Anticommuting sets for a cluster–Ising model on an infinite chain of linked triangles

Each site has a spin ½ with Pauli matrices X, Y, Z, and a string is a product of these. H is the sum of h over all shifts of the site numbers by multiples of 3. Enclose the ground-state energy per cell, e₀, for
  (a) h = −Z₃X₄Z₅Z₆ − Z₁X₂Z₃ − Z₁Z₂X₃Z₄ − 3Z₁Z₂ − 3Z₁Z₃ − 3Z₂Z₃ − 3Z₃Z₄
  (b) h = −Z₃X₄Z₅Z₆ − 3Z₁X₂Z₃ − 3Z₁Z₂X₃Z₄ − 3Y₁Y₂ − 2Y₁Y₃ − Y₂Y₃ − 2Y₃Y₄
  (c) h = −3Z₃X₄Z₅Z₆ − 3Z₁X₂Z₃ − Z₁Z₂X₃Z₄ − 3X₁X₂ − 3X₁X₃ − 2X₂X₃ − 3X₃X₄

Bounds are rounded outwards (lower ones down, upper ones up). Percentages come from the rounded numbers as printed.

(a) Giving each term its own lowest eigenvalue, e₀ ≥ −15. After averaging the state over shifts, a string and its shifts have the same mean. These terms anticommute:
  Z₃X₄Z₅Z₆ with Z₃Z₄, Z₄Z₅, Z₄Z₆
  Z₁X₂Z₃ with Z₁Z₂, Z₂Z₃
  Z₁Z₂X₃Z₄ with Z₁Z₃, Z₂Z₃, Z₃Z₄
A sum Σ aP of mutually anticommuting strings squares to Σ a², so it is at least −√(Σ a²). Splitting the terms into such groups,
  −3Z₁Z₃ − Z₁Z₂X₃Z₄ ≥ −√(9 + 1) = −√10
  −Z₁X₂Z₃ − 3Z₂Z₃ ≥ −√(1 + 9) = −√10
  −3Z₃Z₄ − Z₃X₄Z₅Z₆ ≥ −√(9 + 1) = −√10
  −3Z₁Z₂ ≥ −3
and e₀ ≥ −3 − 3√10 ≥ −12.4869.

Putting a = ⟨P⟩ gives Σ⟨P⟩² ≤ 1 on any such set. These inequalities can be added with weights, even where the sets overlap. The weighted sets
  2 × {Z₁X₂Z₃, Z₁Z₂}
  2 × {Z₁X₂Z₃, Z₂Z₃}
  3 × {Z₁Z₂X₃Z₄, Z₁Z₃}
  1 × {Z₁Z₂X₃Z₄, Z₂Z₃}
  3 × {Z₃X₄Z₅Z₆, Z₃Z₄}
  1 × {Z₃X₄Z₅Z₆, Z₄Z₅}
add up to 4⟨Z₃X₄Z₅Z₆⟩² + 4⟨Z₁X₂Z₃⟩² + 4⟨Z₁Z₂X₃Z₄⟩² + 3⟨Z₁Z₂⟩² + 3⟨Z₁Z₃⟩² + 3⟨Z₂Z₃⟩² + 3⟨Z₃Z₄⟩² ≤ 12. By Cauchy–Schwarz, with each squared coupling divided by its coefficient in that sum,
  ⟨h⟩² ≤ 12·(1/4 + 1/4 + 1/4 + 9/3 + 9/3 + 9/3 + 9/3) = 153,
so e₀ ≥ −3√17 ≥ −12.3694.

For an upper bound, take the state (unnormalized, with Z = 1 on ↑), repeated every three sites:
  |↓↑↓⟩ + 7|↓↓↓⟩ on sites 1, 2 and 3, with ⟨Z₁⟩ = ⟨Z₃⟩ = −1, ⟨Z₁Z₂⟩ = ⟨Z₂Z₃⟩ = 24/25, ⟨Z₁Z₃⟩ = 1, ⟨X₁Z₂Z₃⟩ = ⟨Z₁Z₂X₃⟩ = 0, ⟨Z₁X₂Z₃⟩ = 7/25
A term's mean is the product of its parts' means in the blocks. This gives ⟨h⟩ = −7/25 − 3·(24/25) − 3 − 3·(24/25) − 3·(−1)·(−1) = −12.04.

Hence −12.3694 ≤ e₀ ≤ −12.04, a gap of 2.7% of the trial energy's depth below the spectrum's mean (at 0). A ring of 12 sites gives −12.195 (uncertified).

(b) Term by term, e₀ ≥ −15. These terms anticommute:
  Z₃X₄Z₅Z₆ with Y₁Y₃, Y₂Y₃, Y₆Y₇
  Z₁X₂Z₃ with Y₃Y₄
  Z₁Z₂X₃Z₄ with Y₄Y₅, Y₄Y₆
  Y₃Y₄ with Z₄X₅Z₆, Z₄Z₅X₆Z₇
Grouping the terms,
  −3Z₁X₂Z₃ − 2Y₃Y₄ ≥ −√(9 + 4) = −√13
  −2Y₁Y₃ − Z₃X₄Z₅Z₆ ≥ −√(4 + 1) = −√5
  −3Z₁Z₂X₃Z₄ − 3Y₄Y₅ ≥ −√(9 + 9) = −3√2
  −Y₂Y₃ ≥ −1
and e₀ ≥ −1 − 3√2 − √5 − √13 ≥ −11.0843.

The weighted sets
  6 × {Z₁X₂Z₃, Y₃Y₄}
  6 × {Z₁Z₂X₃Z₄, Y₄Y₅}
  1 × {Z₃X₄Z₅Z₆, Y₁Y₃}
  2 × {Z₃X₄Z₅Z₆, Y₂Y₃}
  3 × {Z₁Z₂X₃Z₄, Y₄Y₆}
add up to 3⟨Z₃X₄Z₅Z₆⟩² + 6⟨Z₁X₂Z₃⟩² + 9⟨Z₁Z₂X₃Z₄⟩² + 6⟨Y₁Y₂⟩² + 4⟨Y₁Y₃⟩² + 2⟨Y₂Y₃⟩² + 6⟨Y₃Y₄⟩² ≤ 18. By Cauchy–Schwarz,
  ⟨h⟩² ≤ 18·(1/3 + 9/6 + 9/9 + 9/6 + 4/4 + 1/2 + 4/6) = 117,
so e₀ ≥ −3√13 ≥ −10.8167.

For an upper bound, take the state, repeated every three sites:
  4|↑↑↑⟩ + 3|↑↑↓⟩ + 4|↑↓↑⟩ − 3|↑↓↓⟩ + 2|↓↑↑⟩ − 2|↓↑↓⟩ − 2|↓↓↑⟩ − 2|↓↓↓⟩ on sites 1, 2 and 3, with ⟨Y₁⟩ = ⟨Y₃⟩ = 0, ⟨Z₁⟩ = 17/33, ⟨Z₃⟩ = 7/33, ⟨Y₁Y₂⟩ = ⟨Y₁Y₃⟩ = ⟨X₁Z₂Z₃⟩ = 28/33, ⟨Y₂Y₃⟩ = ⟨Z₁Z₂X₃⟩ = 32/33, ⟨Z₁X₂Z₃⟩ = 1
This gives ⟨h⟩ = −(7/33)·(28/33) − 3 − 3·(32/33)·(17/33) − 3·(28/33) − 2·(28/33) − 32/33 ≤ −9.8907.

Hence −10.8167 ≤ e₀ ≤ −9.8907, a gap of 9.4% of the trial energy's depth below the spectrum's mean (at 0). A ring of 12 sites gives −10.321.

(c) Term by term, e₀ ≥ −18. These terms anticommute:
  Z₃X₄Z₅Z₆ with X₁X₃, X₂X₃, X₃X₄, X₄X₅, X₄X₆, X₆X₇
  Z₁X₂Z₃ with X₁X₂, X₂X₃, X₃X₄
  Z₁Z₂X₃Z₄ with X₁X₃, X₂X₃, X₃X₄, X₄X₅, X₄X₆
  X₃X₄ with Z₄X₅Z₆, Z₄Z₅X₆Z₇
Grouping the terms,
  −3X₁X₂ − 3Z₁X₂Z₃ ≥ −√(9 + 9) = −3√2
  −3X₁X₃ − Z₁Z₂X₃Z₄ ≥ −√(9 + 1) = −√10
  −3X₃X₄ − 3Z₃X₄Z₅Z₆ ≥ −√(9 + 9) = −3√2
  −2X₂X₃ ≥ −2
and e₀ ≥ −2 − 6√2 − √10 ≥ −13.6476.

The weighted sets
  6 × {Z₁X₂Z₃, X₁X₂}
  3 × {Z₁X₂Z₃, X₂X₃}
  3 × {Z₁Z₂X₃Z₄, X₁X₃}
  3 × {Z₃X₄Z₅Z₆, X₁X₃}
  1 × {Z₃X₄Z₅Z₆, X₂X₃}
  6 × {Z₃X₄Z₅Z₆, X₃X₄}
add up to 10⟨Z₃X₄Z₅Z₆⟩² + 9⟨Z₁X₂Z₃⟩² + 3⟨Z₁Z₂X₃Z₄⟩² + 6⟨X₁X₂⟩² + 6⟨X₁X₃⟩² + 4⟨X₂X₃⟩² + 6⟨X₃X₄⟩² ≤ 22. By Cauchy–Schwarz,
  ⟨h⟩² ≤ 22·(9/10 + 9/9 + 1/3 + 9/6 + 9/6 + 4/4 + 9/6) = 2552/15,
so e₀ ≥ −13.0436.

For an upper bound, start from the uniform mixture with X₁X₂ = X₁X₃ = X₃X₄ = 1, repeated every three sites. With c = cos θ and s = sin θ, U = exp(iθG/2) has U†PU = cP + i·sPG if P anticommutes with G. Apply U, with all its repeats, in turn for
  G = Y₁Z₃, c₁ = 24/25, s₁ = 7/25
  G = Z₃Y₅Z₆, c₂ = 40/41, s₂ = 9/41
Only products of the fixed strings have nonzero means in the starting state, so ⟨Z₃X₄Z₅Z₆⟩ = c₁s₂ = 216/1025, ⟨Z₁X₂Z₃⟩ = s₁c₂ = 56/205, ⟨Z₁Z₂X₃Z₄⟩ = 0, ⟨X₁X₂⟩ = ⟨X₂X₃⟩ = c₁c₂ = 192/205, ⟨X₁X₃⟩ = c₂² = 1600/1681, ⟨X₃X₄⟩ = c₁²c₂² = 36864/42025. This gives ⟨h⟩ = −3·(216/1025) − 3·(56/205) − 3·(192/205) − 3·(1600/1681) − 2·(192/205) − 3·(36864/42025) ≤ −11.6216.

Hence −13.0436 ≤ e₀ ≤ −11.6216, a gap of 12% of the trial energy's depth below the spectrum's mean (at 0). A ring of 12 sites gives −11.737.